Quantum Max Cut on a graph with 8 vertices and 13 edges

On 8 qubits, hᵢⱼ = (1 − SWAPᵢⱼ)/2 projects on a singlet. Bound the top eigenvalue λ of Σ hᵢⱼ over the 13 edges 1–2, 1–3, 1–5, 2–3, 2–4, 3–4, 3–7, 4–5, 4–8, 5–6, 6–7, 6–8, 7–8.

Bounds are rounded outwards (lower ones down, upper ones up). Percentages come from the printed bounds, and the share of λ that the matching achieves is rounded down.

Any state's score bounds λ from below. A maximum cut, {1,4,6,7} | {2,3,5,8}, misses 2–3, 6–7, and scores 11/2 as a product state. Singlets on the matching 1–2, 3–7, 4–8, 5–6 leave 1/4 on the other edges, and score 4 + 9/4 = 6.25.

From above, a star of d edges has Σh ≤ (d+1)/2, so the positive parts of 2⟨h⟩ − 1 form a fractional matching. Its dual, yᵢ + yⱼ ≥ 1 with y = 1/2 on every vertex, gives λ ≤ (13 + 4)/2 = 8.5.

Squares of Hermitian operators are nonnegative, and expand by h² = h and {hᵢⱼ, hᵢₖ} = (hᵢⱼ + hᵢₖ − hⱼₖ)/2.
  (4 − 3h₁₂ − h₁₃ − 2h₁₅)² = 16 − 10.5h₁₂ − 4.5h₁₃ − 8h₁₅ − 1.5h₂₃ − 3h₂₅ − h₃₅, weight 6
  (5 − 3(h₁₂ + h₂₄) − 2h₂₃)² = 25 − 13.5(h₁₂ + h₂₄) − 10h₂₃ − 3(h₁₃ + h₃₄) − 4.5h₁₄, weight 3
  (8 − 2(h₁₃ + h₃₄) − h₂₃ − 6h₃₇)² = 64 − 19(h₁₃ + h₃₄) − 10h₂₃ − 45h₃₇ − (h₁₂ + h₂₄) − 2h₁₄ − 6(h₁₇ + h₄₇) − 3h₂₇, weight 4
  (9 − 4h₂₄ − 3h₃₄ − 2h₄₅ − 5h₄₈)² = 81 − 36h₂₄ − 28.5h₃₄ − 20h₄₅ − 42.5h₄₈ − 6h₂₃ − 4h₂₅ − 10h₂₈ − 3h₃₅ − 7.5h₃₈ − 5h₅₈, weight 5
  (6 − 3h₁₅ − 2h₄₅ − 4h₅₆)² = 36 − 18h₁₅ − 13h₄₅ − 22h₅₆ − 3h₁₄ − 6h₁₆ − 4h₄₆, weight 10
  (3 − 2(h₁₂ + h₁₃ + h₂₃))² = 9 − 6(h₁₂ + h₁₃ + h₂₃), weight 20
  (3 − 2(h₆₇ + h₆₈ + h₇₈))² = 9 − 6(h₆₇ + h₆₈ + h₇₈), weight 38
The weighted sum is ≥ 0, with constant 6×16 + 3×25 + 4×64 + 5×81 + 10×36 + 20×9 + 38×9 = 1714. Dropping non-edges, each coefficient of −h should reach 228:
  1–2: 6×10.5 + 3×13.5 + 4×1 + 20×6 = 227.5, short by 0.5
  1–3: 6×4.5 + 3×3 + 4×19 + 20×6 = 232
  1–5: 6×8 + 10×18 = 228
  2–3: 6×1.5 + 3×10 + 4×10 + 5×6 + 20×6 = 229
  2–4: 3×13.5 + 4×1 + 5×36 = 224.5, short by 3.5
  3–4: 3×3 + 4×19 + 5×28.5 = 227.5, short by 0.5
  3–7: 4×45 = 180, short by 48
  4–5: 5×20 + 10×13 = 230
  4–8: 5×42.5 = 212.5, short by 15.5
  5–6: 10×22 = 220, short by 8
  6–7: 38×6 = 228
  6–8: 38×6 = 228
  7–8: 38×6 = 228
Since h ≤ 1, λ ≤ (1714 + 76)/228 < 7.8509.

Diagonalization certifies 7.36038 ≤ λ ≤ 7.36039. Measured from the lower end, the stars are 15% off and these squares 6.7%. At level k of a hierarchy, a semidefinite program finds the best sum of squares of degree-k polynomials in Paulis or swaps:
  Pauli level 1 (28 moments): λ ≤ 10.1336, 38% off
  swap level 1 (238 moments): λ ≤ 7.4162, 0.76% off
  Pauli level 2 (238 moments): λ ≤ 7.3684, 0.11% off
  swap level 1 plus products of two edges (643 moments, 0.6 s): λ ≤ 7.36039, <0.001% off

Uncertified ⟨h⟩ at swap level 1 (in brackets, the top eigenstate): 0.77 (0.80) on 1–2, 0.45 (0.44) on 1–3, 0.62 (0.60) on 1–5, 0.20 (0.15) on 2–3, 0.64 (0.62) on 2–4, 0.48 (0.51) on 3–4, 0.86 (0.87) on 3–7, 0.55 (0.58) on 4–5, 0.67 (0.65) on 4–8, 0.77 (0.76) on 5–6, 0.23 (0.17) on 6–7, 0.64 (0.65) on 6–8, 0.55 (0.57) on 7–8.

Total spin 4 scores 0. For each lower total spin S, the top eigenvalue, and its bound from swap level 1 with ⟨hS²⟩ = S(S+1)⟨h⟩ imposed:
  S = 3, irrep [7,1], dimension 8 − 1 = 7: 3.044; bound 3.044
  S = 2, irrep [6,2], dimension 28 − 8 = 20: 5.252; bound 5.341
  S = 1, irrep [5,3], dimension 56 − 28 = 28: 6.710; bound 6.844
  S = 0, irrep [4,4], dimension 70 − 56 = 14: 7.360; bound 7.399
Only S = 0 has a bound reaching λ.

By the printed squares alone, the matching achieves 6.25/7.8509 ≥ 79.6% of λ.